Electrons at fillings 1/5, 3/8 and 2/3 of a Landau level that is 90% n = 1 and 10% n = 0, near a weaker dielectric

Spin-polarized electrons on the infinite plane are confined to a Landau level that is 90% n = 1 and 10% n = 0, with ν particles per flux quantum. Lengths are in magnetic lengths ℓ, and energies in e²/ℓ. A half-space with 0.25 times the host's permittivity begins at distance 3, which gives each unit charge an image 0.6. The pair potential is v(r) = 1/r + 0.6/√(r² + 36), with transform v̂(k) = 2π(1 + 0.6 exp(−6k))/k. The level's form factor is F = 1 − (9/20)x, with x = k². We bound ε, the least interaction energy per particle less the uniform mean field, in this projected model.

Bounds are rounded outwards: lower ones and their terms down, and upper ones (the trial states' energies) up. Gaps and percentages come from the printed numbers.

The guiding centres Rⱼ have a structure factor s = ⟨|Σⱼ exp(ik·Rⱼ)|²⟩/N ≥ 0, averaged over angles and without the mean density's peak. Write x = k² and [f] = ∫s f exp(−x/2) dx. A particle has on average aₘ = 2ν − 2(−1)ᵐ + [Lₘ] ≥ 0 partners of relative angular momentum m, with Laguerre's Lₘ(x). The statistics make aₘ = 0 for even m. Pairs of holes can't be negative in number either, so aₘ ≥ 8 − 4/ν for odd m. With U = (1 − (9/20)x)² v̂/(4π), ε = ε₀ + [U]/2, where ε₀ = −½∫U exp(−x/2) dx = −0.49006, rounded down. Since s ≥ 0, any W ≤ U has [W] ≤ [U]. A certificate is a W whose moment the constraints bound from below. Interval arithmetic proves each inequality for all x > 0.

Those are the pair constraints. For three-fermion operators O, ⟨O†O + OO†⟩ ≥ 0 gives matrix conditions on the same unknowns. T2 is for a pair with odd m and a hole with angular momentum j about it, up to some m + j. Its diagonal is aₘ/4 + [ψ] ≥ 1, where ψ = 2(i!/(i + l)!) xˡ Lᵢ⁽ˡ⁾(x)² exp(−x/2), i = min(m, j) and l = |m − j|. T1 is for three particles, up to some total angular momentum, and starts with 3a₁ + a₃ ≥ 16 − 16/(3ν).

ν = 1/5.
W = 0.173L₀ + 0.065L₁ + 0.1L₂ + 0.019L₃ = 0.357 − 0.322x + 0.157x²/2 − 0.019x³/6 ≤ U

x | 0.5 | 1 | 1.8 | 4 | 7.6 | 10 | 15
U | 0.4284 | 0.1515 | 0.0135 | 0.1600 | 1.062 | 1.937 | 4.268
W | 0.2152 | 0.1103 | 0.0133 | 0.1223 | 1.054 | 1.820 | 2.502

So [W] = 0.378 − 0.714ν + 0.065a₁ + 0.019a₃, and ε ≥ −0.49006 + 0.11760 = −0.37246.

ν = 3/8. Use T2 for m = 1 and j = 2, with ψ = x(2 − x)² exp(−x/2). The optimum with pair constraints alone violates it, with a₁/4 + [ψ] = 0.726.
W = 0.0988L₀ + 0.023875L₁ + 0.0726L₂ + 0.0063L₃ + 0.0199ψ = 0.201575 − 0.187975x + 0.0915x²/2 − 0.0063x³/6 + 0.0199ψ ≤ U

x | 0.5 | 1 | 2.5 | 4 | 6.9 | 9.6 | 15
U | 0.4284 | 0.1515 | 0.0049 | 0.1600 | 0.8434 | 1.779 | 4.268
W | 0.1363 | 0.0704 | 0.0047 | 0.1576 | 0.8424 | 1.775 | 4.160

So [W] = 0.16236875 + 0.0199(a₁/4 + [ψ] − 1) + 0.0063(3a₁ + a₃ − 16/9), and ε ≥ −0.49006 + 0.08118 = −0.40888.

ν = 2/3. Use T2 for m = 1 and j = 2, with ψ = x(2 − x)² exp(−x/2). The optimum with pair constraints alone violates it, with a₁/4 + [ψ] = 0.884.
W = 0.1036L₀ + 0.027975L₁ + 0.072L₂ + 0.0057L₃ + 0.0243ψ = 0.209275 − 0.189075x + 0.0891x²/2 − 0.0057x³/6 + 0.0243ψ ≤ U

x | 0.5 | 1 | 2.4 | 4 | 5.7 | 12.5
U | 0.4284 | 0.1515 | 0.0021 | 0.1600 | 0.5129 | 3.025
W | 0.1470 | 0.0785 | 0.0018 | 0.1576 | 0.5127 | 3.016

So [W] ≥ 0.08431 + 0.0078(a₁ − 2) + 0.001(a₃ − 2) + 0.0243(a₁/4 + [ψ] − 1) + 0.0047(3a₁ + a₃ − 8), and ε ≥ −0.49006 + 0.04215 = −0.44791.

Upper bounds come from Hartree–Fock states. Uniform occupation gives νε₀, and each density wave adds its direct energy less its exchange.

State | ν = 1/5 | ν = 3/8 | ν = 2/3
uniform occupation | −0.0980 | −0.1837 | −0.3267
stripes | −0.2969 (period 5.3) | −0.3569 (period 4.8) | −0.4178 (period 4.8)
triangular Wigner crystal | −0.3379 | −0.3723 | −0.4286 (of holes)
triangular crystal of 2-particle bubbles | −0.2722 | −0.3650 | −0.4206 (of holes)
triangular crystal of 3-particle bubbles | – | −0.3367 | −0.4017 (of holes)

Optimized lower bounds follow, first from the pair constraints up to a given m, and last with one group of them left out.

Constraints | ν = 1/5 | ν = 3/8 | ν = 2/3 | Time
s ≥ 0 alone | −0.4901 | −0.4901 | −0.4901 | –
m ≤ 1 | −0.4901 | −0.4901 | −0.4901 | 0.04 s
m ≤ 3 | −0.3716 | −0.4159 | −0.4496 | 0.05 s
m ≤ 5 | −0.3600 | −0.4146 | −0.4496 | 0.05 s
m ≤ 7 | −0.3583 | −0.4146 | −0.4496 | 0.06 s
m ≤ 11 | −0.3582 | −0.4130 | −0.4488 | 0.07 s
m ≤ 15 | −0.3580 | −0.4126 | −0.4484 | 0.1 s
m ≤ 19 | −0.3578 | −0.4125 | −0.4484 | 0.1 s
pairs and T1 to 15 | −0.3578 | −0.4089 | −0.4484 | 0.2 s
pairs and T2 to 4 | −0.3578 | −0.4099 | −0.4468 | 0.2 s
pairs and T2 to 10 | −0.3573 | −0.4000 | −0.4419 | 0.6 s
pairs and T1 to 15 and T2 to 16 | −0.3557 | −0.3976 | −0.4407 | 1.1 s
m ≤ 19 without the statistics' zeros | −0.3580 | −0.4151 | −0.4493 | –
m ≤ 19 without aₘ ≥ 0 | −0.3911 | −0.4127 | −0.4484 | –
m ≤ 19 without hole pairs | – | – | −0.4488 | –

With gaps relative to the best trial state's gain over uniform occupation:
At ν = 1/5, −0.3557 ≤ ε ≤ −0.3379 (7.4%); T1 and T2 close 11% of the gap that pairs leave.
At ν = 3/8, −0.3976 ≤ ε ≤ −0.3723 (13%); T1 and T2 close 37% of the gap that pairs leave.
At ν = 2/3, −0.4407 ≤ ε ≤ −0.4286 (12%); T1 and T2 close 39% of the gap that pairs leave.

The first amplitudes at the relaxations' optima are uncertified, and 0 means under 0.0005.

m | 1 | 3 | 5 | 7
pseudopotential Vₘ | 0.529 | 0.392 | 0.308 | 0.265
ν = 1/5: aₘ with pair constraints | 0 | 0 | 0 | 0.83
with T1 and T2 | 0 | 0 | 0.32 | 1.18
in the best trial state | 0.01 | 0.17 | 0.71 | 1.38
ν = 3/8: aₘ with pair constraints | 0.45 | 0 | 5.14 | 1.51
with T1 and T2 | 0.30 | 1.48 | 2.57 | 1.51
in the best trial state | 0.46 | 1.80 | 2.13 | 1.34
ν = 2/3: aₘ with pair constraints | 2.06 | 2.00 | 4.55 | 2.60
with T1 and T2 | 2.02 | 2.67 | 3.23 | 2.68
in the best trial state | 2.14 | 2.70 | 3.04 | 2.76